Model of an ion on sidebands of two modes with a Stark term: lowest level of a sector

A doublet (σz = ±1, σ₊ = σ₋† = |↑⟩⟨↓|) couples to untruncated oscillators a and b. In units of a's quantum,
H = a†a + b†b + 2.5σz + 0.1σz a†a + 0.25(a²σ₊ + a†²σ₋) + 0.8(b†σ₊ + bσ₋).
Enclose the lowest energy E among the states that H connects to |1,0,↓⟩ (one quantum in a, none in b).

Bounds are rounded outwards (lower ones down, upper ones up). Gaps, misses and percentage errors come from the printed numbers.

a²σ₊ annihilates |1,0,↓⟩, and b†σ₊ and a†²σ₋ alternately generate |1,0,↓⟩, |1,1,↑⟩, |3,1,↓⟩, |3,2,↑⟩, |5,2,↓⟩, …. In this chain d(n) = ⟨n|H|n⟩ and β(n) = ⟨n−1|H|n⟩², counting sites from 0.
|2j+1,j,↓⟩: d(2j) = (2j+1) + j − 2.5 − 0.1(2j+1) = 2.8j − 1.6, β(2j) = 0.0625(2j+1)(2j).
|2j+1,j+1,↑⟩: d(2j+1) = (2j+1) + (j+1) + 2.5 + 0.1(2j+1) = 3.2j + 4.6, β(2j+1) = 0.64(j+1).
Thus d = −1.6, 4.6, 1.2, 7.8, 4, 11, 6.8, 14.2, … and β = 0, 0.64, 0.375, 1.28, 1.25, 1.92, 2.625, 2.56, ….

For any weight q > 0, a link can lower the energy by at most qψ(n)² + (β/q)ψ(n−1)², by a completed square. So H ≥ diag R, with R(n) = d(n) − q(n) − β(n+1)/q(n+1) and q(0) = 0. The weights q(2j) = 0.2(2j+1) and q(2j+1) = 2.5(j+1) give, for n ≥ 1,
R(2j) = 2.8j − 1.6 − 0.2(2j+1) − 0.256 = 2.4j − 2.056,
R(2j+1) = 3.2j + 4.6 − 2.5(j+1) − 0.3125(2j+2) = 0.075j + 1.475.
So R = −1.856, 1.475, 0.344, 1.55, 2.744, … and E ≥ R(0) = −1.856.

Now keep sites 0 to 3 exact. For the tail, q(2j) = 0.625(2j+1) and q(2j+1) = 2.5(j+1) give, for n ≥ 1,
R(2j) = 2.8j − 1.6 − 0.625(2j+1) − 0.256 = 1.55j − 2.481,
R(2j+1) = 3.2j + 4.6 − 2.5(j+1) − 0.1(2j+2) = 0.5j + 1.9.
Beyond site 3, R(n) ≥ R(4) = 0.619 ≥ x = −1.7039, so there the pivots of H − x, eliminated inwards by p(n) = d(n) − x − β(n+1)/p(n+1), are at least q(n). From q(4) = 3.125, rounding down:
p(3): 9.5039 − 1.25/3.125 → 9.1039
p(2): 2.9039 − 1.28/9.1039 → 2.7633
p(1): 6.3039 − 0.375/2.7633 → 6.1681
p(0): 0.1039 − 0.64/6.1681 → 0.0001
All are positive, so E ≥ −1.7039. The state ψ = (100, −13, 3) has Σψ² = 10178 and Σdψ² = −16000 + 777.4 + 10.8 = −15211.8, and the links subtract 2(1300√0.64 + 39√0.375) ≥ 2127.7, so ⟨H⟩ ≤ (−15211.8 − 2127.7)/10178 ≤ −1.7036.

The coupling lowers the level by S = d(0) − E ≈ 0.104. Each row is a separate certificate, whose pivots keep more digits than the worked ones.
last site kept | lower (pivots) | upper (chain cut there) | gap/S | time
1 | −1.7049 | −1.7015 | 0.033 | 4 ms
2 | −1.70386 | −1.70365 | 0.0020 | 3 ms
3 | −1.7037606 | −1.7037557 | 4.7e-5 | 3 ms
4 | −1.70375848 | −1.70375834 | 1.3e-6 | 3 ms
5 | −1.7037584234 | −1.7037584196 | 3.7e-8 | 3 ms

The bound −1.856 misses by 146% of S, of which 37% is ⟨R⟩ − R(0) and 63% the dropped squares. Uncertified, ⟨a†a⟩ ≈ 1.00, ⟨b†b⟩ ≈ 0.0174 and ⟨σz⟩ ≈ −0.967.

Second-order perturbation theory about site 0 gives −1.6 − 0.64/6.2 ≈ −1.703226, which is too high by 0.51% of S. Fourth order adds (0.64/6.2²)(0.64/6.2 − 0.375/2.8) ≈ −0.000511, and the sum, −1.703737, is too high by 0.021% of S.

With the couplings scaled by λ, new round weights, and the miss and S taken from each row's upper bound:
λ | bound from the least R | E | its miss/S
0.25 | −1.61600 | [−1.60646, −1.60645] | 148%
0.5 | −1.6640 | [−1.6259, −1.6258] | 148%
1.5 | −2.176 | [−1.836, −1.835] | 145%
2 | −2.624 | [−2.023, −2.022] | 143%
3 | −4.680 | [−2.597, −2.596] | 209%